Electron capture from Li²⁺ (n = 4) into Al¹²⁺ (n = 14)

An electron in ℝ³ has H = −½Δ − 13/r_A − 3/r_B in atomic units, with A and B fixed R apart. In ξ = (r_A+r_B)/R and η = (r_B−r_A)/R, the level 17vσ of AlLi¹⁵⁺ has axial angular momentum m = 0, no node in ξ and 16 nodes in η, and 18wσ has one more in η (the names are those of the united atom). How close do their energies E come for 50 ≤ R ≤ 80?

Bounds are rounded outwards (lower ones down, upper ones up). Percentages and the tables' bounds on the gap come from the printed numbers.

A's n = 14 parabolic state with n₁ = 0, n₂ = 13 has E ≈ −0.4311 − 3/R − 63/R² − 1425/R³, and B's n = 4 state with n₂ = 3 has E ≈ −9/32 − 13/R − 78/R² − 1352/(3R³). To order 1/R these uncertified curves meet at 10/(235/1568) = 66.7, and with all their terms at 66.8. Their combinations have 13 + 3 = 16 or 17 nodes in η.

With E = −2p²/R², 2r_Ar_B(H−E) is the sum of X = −∂(ξ²−1)∂ + p²(ξ²−1) − 16Rξ on ξ > 1 and Y = −∂(1−η²)∂ + p²(1−η²) − 10Rη on |η| < 1. Both levels use X's lowest eigenvalue α, with Y's 17th or 18th β. Those never coincide, so 17vσ and 18wσ can't cross. As α + β grows with p and vanishes at a level, the level is above a trial energy exactly when α + β > 0 there. On Laguerre and Legendre series, X and Y are diagonal plus a sum of squares. Dropping the squares beyond a cut gives exact floors under α and β, and zeroing the coefficients beyond it gives ceilings.
At R = 65.622 and p = 32.811, 17vσ has α ≤ −1001.542 and β ≤ 1001.541, so α + β ≤ −0.001, and 18wσ has α ≥ −1001.543 and β ≥ 1001.544, so α + β ≥ 0.001. In Y, 1077(1−η²) − 656.2η crests at η = −0.30 with the value 1177.0, 175.5 above 17vσ's β ≈ 1001.5, so the electron has to tunnel from B to A.

At 65.622, cuts at N Laguerre and L Legendre terms give:
N | L | 17vσ | 18wσ | apart by at least | time
3 | 36 | [−0.736, −0.499] | [−0.734, −0.466] | overlap | 30 ms
3 | 39 | [−0.659, −0.499] | [−0.573, −0.486] | overlap | 30 ms
3 | 42 | [−0.5080, −0.4999] | [−0.5005, −0.4970] | overlap | 30 ms
3 | 46 | [−0.50050, −0.49999] | [−0.50046, −0.49992] | overlap | 30 ms
4 | 50 | [−0.5000041, −0.5000016] | [−0.5000010, −0.4999984] | 0.0000006 | 30 ms
5 | 54 | [−0.50000183, −0.50000181] | [−0.49999869, −0.49999867] | 0.00000312 | 30 ms

From 50 to 80 the two trade places. The last column has each one's probability (uncertified) of being on B's side of the crest in Y's potential.
R | 17vσ | 18wσ | gap ≤ | on B
50 | [−0.580, −0.579] | [−0.545, −0.544] | 0.036 | 0.99, 0.07
65.618 | [−0.5000155, −0.5000154] | [−0.5000065, −0.5000064] | 9.1×10⁻⁶ | 0.97, 0.03
65.621 | [−0.5000049, −0.5000048] | [−0.5000010, −0.5000009] | 4.0×10⁻⁶ | 0.79, 0.21
65.622 | [−0.500001817, −0.500001816] | [−0.499998671, −0.499998670] | 3.15×10⁻⁶ | 0.53, 0.47
65.6235 | [−0.4999984, −0.4999983] | [−0.4999941, −0.4999940] | 4.4×10⁻⁶ | 0.16, 0.84
65.625 | [−0.4999957, −0.4999956] | [−0.4999889, −0.4999888] | 6.9×10⁻⁶ | 0.06, 0.94
80 | [−0.483, −0.482] | [−0.458, −0.457] | 0.026 | <0.01, >0.99

A table says nothing between its rows, but the product RE falls as R grows, by the virial theorem. So on a stretch [x, y] the gap is at least (y × 18wσ's floor at y − x × 17vσ's ceiling at x)/y. For instance,
on [76.1, 80], (76.1×0.486 − 80×0.458)/80 ≥ 0.00430;
on [73.3, 76.1], (73.3×0.489 − 76.1×0.468)/76.1 ≥ 0.00300;
on [71.2, 73.3], (71.2×0.491 − 73.3×0.475)/73.3 ≥ 0.00193;
on [65.62208, 65.62226], (65.62208×0.5000015 − 65.62226×0.499998)/65.62226 ≥ 2.12×10⁻⁶;
on [65.6219, 65.62208], (65.6219×0.500002 − 65.62208×0.4999985)/65.62208 ≥ 2.12×10⁻⁶;
on [65.62171, 65.6219], (65.62171×0.5000026 − 65.6219×0.499999)/65.6219 ≥ 2.15×10⁻⁶;
on [52, 56], (52×0.566 − 56×0.521)/56 ≥ 0.00457;
on [50, 52], (50×0.579 − 52×0.536)/52 ≥ 0.0207.
72 stretches prove a gap of at least 2.00×10⁻⁶, 101 stretches (4.1 s) prove 2.90×10⁻⁶, and 174 stretches (7.3 s) prove 3.10×10⁻⁶. So the least gap is in [3.10×10⁻⁶, 3.15×10⁻⁶], which fixes it to 1.6%; its top end is 0.0011% of Li²⁺'s n = 4 binding energy.

The slopes of the two series differ by 10/R² + 30/R³ − 2922/R⁴ = 0.00227 at R = 65.6. With that, Landau–Zener theory (no bound) gives even odds of capture in one passage at the radial speed π(3.15×10⁻⁶)²/(2 ln 2 × 0.00227) = 9.9×10⁻⁹.